The magnetization curve of the spin-½ Heisenberg double comb

Each cell n ∈ ℤ has spins aₙ, bₙ and cₙ of length ½ (ħ = 1), and

H = H₀ − h Sᶻ_total, with H₀ = Σₙ [bₙ·bₙ₊₁ + 1.5 (aₙ·bₙ + bₙ·cₙ)].

Bound M, the ground state's Sᶻ per cell, for h ≥ 0.

Bounds on energies, M and h are rounded outwards (lower ones down, upper ones up). Widths come from the printed bounds.

Let e(h) be the ground-state energy per cell. At h = 1.2, the translates of

K = 0.5 b₁·b₂ + 0.5 b₂·b₃ + 1.2 a₂·b₂ + 0.3 a₃·b₃ + 0.3 b₁·c₁ + 1.2 b₂·c₂ − 0.9 aᶻ₂ − 0.3 aᶻ₃ − 0.1 bᶻ₁ − bᶻ₂ − 0.1 bᶻ₃ − 0.3 cᶻ₁ − 0.9 cᶻ₂

add up to H. The lowest sectors of K begin at −1.652 for total Sᶻ = −½ (35 states), −2.1734 for ½ (35), −2.172 for 3/2 (21) and −2.084 for 5/2 (7). So e(1.2) ≥ −2.174.

Below, L ≤ e comes in the same way from clusters of up to ten spins, with the best added operator that cancels between translates. These are separate certificates, which are not printed, and L(1.2) = −2.1371 improves on the bound from K. A matrix-product state with ⟨H₀⟩ ≤ ε and magnetization m (both rounded safely) gives e ≤ U = ε − hm, rounded up. Reversing all spins shows that M ≥ 0 for h > 0. A ground state at h is a trial state at h′, so (h′ − h)M ≤ U(h) − L(h′), and the best h′ on each side gives the last column. A cluster certificate proves M = 1.5 for h > 3.862.

h | ε | m | U | L | proved M
0 | −1.6057 | 0 | −1.6057 | −1.6155 | within ±0.28
0.3 | −1.5347 | 0.5 | −1.6847 | −1.6875 | 0.23 to 0.51
0.6 | −1.5347 | 0.5 | −1.8347 | −1.8372 | 0.490 to 0.504
0.9 | −1.5347 | 0.5 | −1.9847 | −1.987 | 0.495 to 0.508
1.2 | −1.5347 | 0.5 | −2.1347 | −2.1371 | 0.49 to 0.60
1.5 | −1.2943 | 0.668 | −2.2963 | −2.314 | 0.53 to 0.87
1.8 | −1.0178 | 0.8374 | −2.5251 | −2.557 | 0.70 to 1.01
2.1 | −0.8272 | 0.9356 | −2.7919 | −2.831 | 0.79 to 1.09
2.4 | −0.6738 | 1.004 | −3.0834 | −3.126 | 0.87 to 1.17
2.7 | −0.5238 | 1.0629 | −3.3936 | −3.442 | 0.93 to 1.22
3 | −0.352 | 1.1231 | −3.7213 | −3.783 | 0.99 to 1.26
3.3 | −0.1354 | 1.1918 | −4.0683 | −4.135 | 1.04 to 1.31
3.6 | 0.1801 | 1.283 | −4.4387 | −4.486 | 1.10 to 1.38
3.9 | 1 | 1.5 | −4.85 | −4.85 | 1.5

The trial energy −1.5347 − 0.5h exceeds L(0.3) by at most 0.0028 and L(1.2) by at most 0.0024, so 0.5 − 0.0028/(h − 0.3) ≤ M ≤ 0.5 + 0.0024/(1.2 − h) in between. For 0.525 ≤ h ≤ 0.975, this keeps M within 0.487 to 0.511, where 1/2 is 1/3 of saturation. The trial state at h = 0.3 has, averaged over n, ⟨aᶻₙ⟩ = 0.301, ⟨bᶻₙ⟩ = −0.102, ⟨cᶻₙ⟩ = 0.301, ⟨bₙ·bₙ₊₁⟩ = −0.104, ⟨aₙ·bₙ⟩ = −0.477 and ⟨bₙ·cₙ⟩ = −0.477.

At h = 0.9, the rows 0.3 and 1.2 give (−1.6875 + 1.9847)/0.6 ≤ M ≤ (−1.9847 + 2.1371)/0.3. That interval depends on the cluster (a run of sites in the order a₁, b₁, c₁, a₂, …) as follows. The row b₁…b₃ beats the −2.174 of K on the same cluster, because K has only simple weights and no other added operator.

best of up to three clusters of each length, by the sum of both L | L(0.3) | L(1.2) | M(0.9) | width, as a part of saturation | time
b₁…b₂ | −2.328 | −2.401 | 0 to 1.39 | 93% | 0.07 s
a₁…b₂ | −1.774 | −2.226 | 0.35 to 0.81 | 31% | 0.1 s
a₁…c₂ | −1.75 | −2.2 | 0.39 to 0.72 | 22% | 0.1 s
b₁…b₃ | −1.704 | −2.165 | 0.46 to 0.61 | 10% | 0.2 s
a₁…b₃ | −1.6929 | −2.1431 | 0.486 to 0.528 | 2.8% | 0.6 s
b₁…a₄ | −1.6901 | −2.1404 | 0.491 to 0.519 | 1.9% | 2 s
first table (up to 10 spins) | −1.6875 | −2.1371 | 0.495 to 0.508 | 0.87% | 12 s

The rounded table can't prove an exactly flat plateau, but it limits how wide one can be. A state of magnetization M has ⟨H₀⟩ ≥ L + hM for every row of the first table. To be a ground state it must lie at or below every trial energy, which is possible only between the fields listed here for chosen values of M.

M | ⟨H₀⟩ ≥ | lowest h | highest h
0 | −1.6155 | 0 | (−1.5347 + 1.6155)/0.5 ≤ 0.17
1/2 | −1.537 | (−1.537 + 1.6057)/0.5 ≥ 0.13 | (−1.2943 + 1.537)/(0.668 − 0.5) ≤ 1.45
1 | −0.726 | (−0.726 + 1.0178)/(1 − 0.8374) ≥ 1.79 | (−0.352 + 0.726)/(1.1231 − 1) ≤ 3.04